XY network of seven spins with a mode that stretches one bond and shortens another

With Pauli matrices X, Y, Z, and no cut-off on the quanta, whose energy is the unit,
H = h + a†a + gV(a + a†), g = 0.5,
h = −0.5(X₁X₂ + Y₁Y₂ + X₂X₃ + Y₂Y₃ + X₃X₄ + Y₃Y₄ + X₃X₅ + Y₃Y₅ + X₃X₆ + Y₃Y₆ + X₄X₅ + Y₄Y₅ + X₆X₇ + Y₆Y₇),
V = −X₃X₅ − Y₃Y₅ + X₃X₆ + Y₃Y₆.
Enclose the lowest energy E.

Bounds are rounded outwards (lower ones down, upper ones up). Gaps come from the printed numbers.

h has the lowest level −4.527. With |A|² = A†A, dropping |a + gV|² leaves h − 0.25V² ≥ −5.614, where
V² = 4 − 2(Z₃Z₅ + Z₃Z₆ + X₅X₆ + Y₅Y₆).
The bound ignores the commutators
C = [h, V] = i(X₂Z₃Y₅ − Y₂Z₃X₅ − X₂Z₃Y₆ + Y₂Z₃X₆ − X₃Y₄Z₅ + Y₃X₄Z₅ + Z₃X₄Y₅ − Z₃Y₄X₅ − Z₃X₄Y₆ + Z₃Y₄X₆ + X₃Z₆Y₇ − Y₃Z₆X₇) − 2i(Z₃X₅Y₆ − Z₃Y₅X₆),
D = [V, C] = 4(X₂X₃ + Y₂Y₃ + X₃X₄ + Y₃Y₄ + X₃X₅ + Y₃Y₅ + X₃X₆ + Y₃Y₆) + 2(X₄X₅ + Y₄Y₅ + X₆X₇ + Y₆Y₇) − 4(X₂X₃Y₅Y₆ + Y₂Y₃X₅X₆ + X₃X₄Y₅Y₆ + Y₃Y₄X₅X₆) + 2(X₂Y₃X₅Y₆ + X₂Y₃Y₅X₆ + Y₂X₃X₅Y₆ + Y₂X₃Y₅X₆ + X₃Y₄X₅Y₆ + X₃Y₄Y₅X₆ + Y₃X₄X₅Y₆ + Y₃X₄Y₅X₆ − Z₃X₄Z₅X₆ − Z₃Y₄Z₅Y₆ − Z₃X₅Z₆X₇ − Z₃Y₅Z₆Y₇),
C†C = 20 + 4(X₂X₄ + Y₂Y₄ + X₂X₅ + Y₂Y₅ + X₂X₆ + Y₂Y₆ + X₄X₅ + Y₄Y₅ + X₄X₆ + Y₄Y₆ − X₅X₆ − Y₅Y₆) − 2(Z₂Z₅ + Z₂Z₆ + Z₃Z₄ − X₃X₅ − Y₃Y₅ + Z₃Z₇ + Z₄Z₅ + Z₄Z₆) − 8Z₅Z₆ + 2(X₂X₃X₄X₅ + X₂Y₃Y₄X₅ + Y₂X₃X₄Y₅ + Y₂Y₃Y₄Y₅ + X₂X₃X₆X₇ + X₂Y₃X₆Y₇ + Y₂X₃Y₆X₇ + Y₂Y₃Y₆Y₇ + X₂Y₄X₅Y₆ + X₂Y₄Y₅X₆ + Y₂X₄X₅Y₆ + Y₂X₄Y₅X₆ − X₃Z₄Z₅X₆ − Y₃Z₄Z₅Y₆ + X₃X₄X₆X₇ + X₃Y₄Y₆X₇ + Y₃X₄X₆Y₇ + Y₃Y₄Y₆Y₇ − X₄Z₅Z₆X₇ − Y₄Z₅Z₆Y₇) − 4(X₂X₄Y₅Y₆ + Y₂Y₄X₅X₆ − X₃X₄X₅X₆ − X₃X₄Y₅Y₆ − Y₃Y₄X₅X₆ − Y₃Y₄Y₅Y₆ − X₃X₅X₆X₇ − X₃Y₅Y₆X₇ − Y₃X₅X₆Y₇ − Y₃Y₅Y₆Y₇).

Eigenstates have ⟨[H, Va]⟩ = ⟨(C − V)a − gV²⟩ = 0. Adding cg times this and its adjoint turns the square into |a + g(1 − c)V − gcC|², and leaves h − g²[(1 + c²)V² − c(1 − c)D + c²C†C]. Its lowest level, a lower bound on E for any c, is at least −5.358 at c = 0.05, −5.220 at 0.1, −5.194 at 0.15, −5.273 at 0.2 and −5.453 at 0.25 (near the best of eleven values tried, 40 ms in all). For c = 0.15 the operator is
h − 0.255625V² + 0.031875D − 0.005625C†C.

The adiabatic bound works with the coordinate q = (a + a†)/2 instead. The zero-point energy of an oscillator of frequency κ gives a†a ≥ (1 − κ²)q² − (1 − κ)/2, and what is left can be minimized at each q. The lowest level of h + qV is concave in q, so it lies above its chords, and its slope is at most 2.9 in size. At q = −1.75, −1.5, …, 1.75 it is at least −7.04, −6.407, −5.822, −5.317, −4.926, −4.664, −4.531, −4.528, −4.666, −4.96, −5.396, −5.932, −6.525, −7.153, −7.802. With κ = 0.15 the worst piece is −3.56 − 2.372q + 0.9775q² − 0.425, at q ≈ 1.213, so E ≥ −5.424. A finer and wider grid gives −5.423 at κ = 0.15, and a coherent state at q = 1.25 gives E ≤ −4.962.

Ritz gives −4.754 with 1 quantum, −4.877 with 2, −5.013 with 4 and −5.05063 with 8. From below, E ≥ x if every 128×128 pivot Fₙ = h + n − x − (n + 1)g²VFₙ₊₁⁻¹V is positive, where a completed square shows Fₙ ≥ n/2 for large n. With that and Ritz at 22 quanta, E is in [−5.0508979, −5.0508978] (0.3 s). Relative to the shift from h's level (≈ 0.524) the gaps are 107% (square), 27% (commutator) and 71% (adiabatic).

uncertified means | h | V² | D | C†C
lowest level at c = 0 | −4.28 | 5.35 | 25.39 | 45.63
at c = 0.15 | −3.95 | 6.04 | 16.24 | 39.18
Ritz state, with ⟨a†a⟩ ≈ 1.2 | −3.71 | 6.34 | 14.43 | 40.36

As g varies, with the lower bounds on the left:
g | square | commutator (c) | adiabatic (κ) | E | coherent state
0.125 | −4.581 | −4.551 (0.15) | −4.579 (0.93) | [−4.541, −4.540] | −4.528
0.25 | −4.753 | −4.630 (0.15) | −4.682 (0.75) | [−4.588, −4.587] | −4.532
0.375 | −5.077 | −4.798 (0.15) | −4.884 (0.45) | [−4.697, −4.696] | −4.554
0.5 | −5.614 | −5.194 (0.15) | −5.423 (0.15) | [−5.051, −5.050] | −4.962
0.75 | −7.607 | −7.277 (0.05) | −7.675 (0.05) | [−7.202, −7.201] | −7.188
1 | −10.905 | −10.634 (0.03) | −11.087 (0.05) | [−10.596, −10.595] | −10.588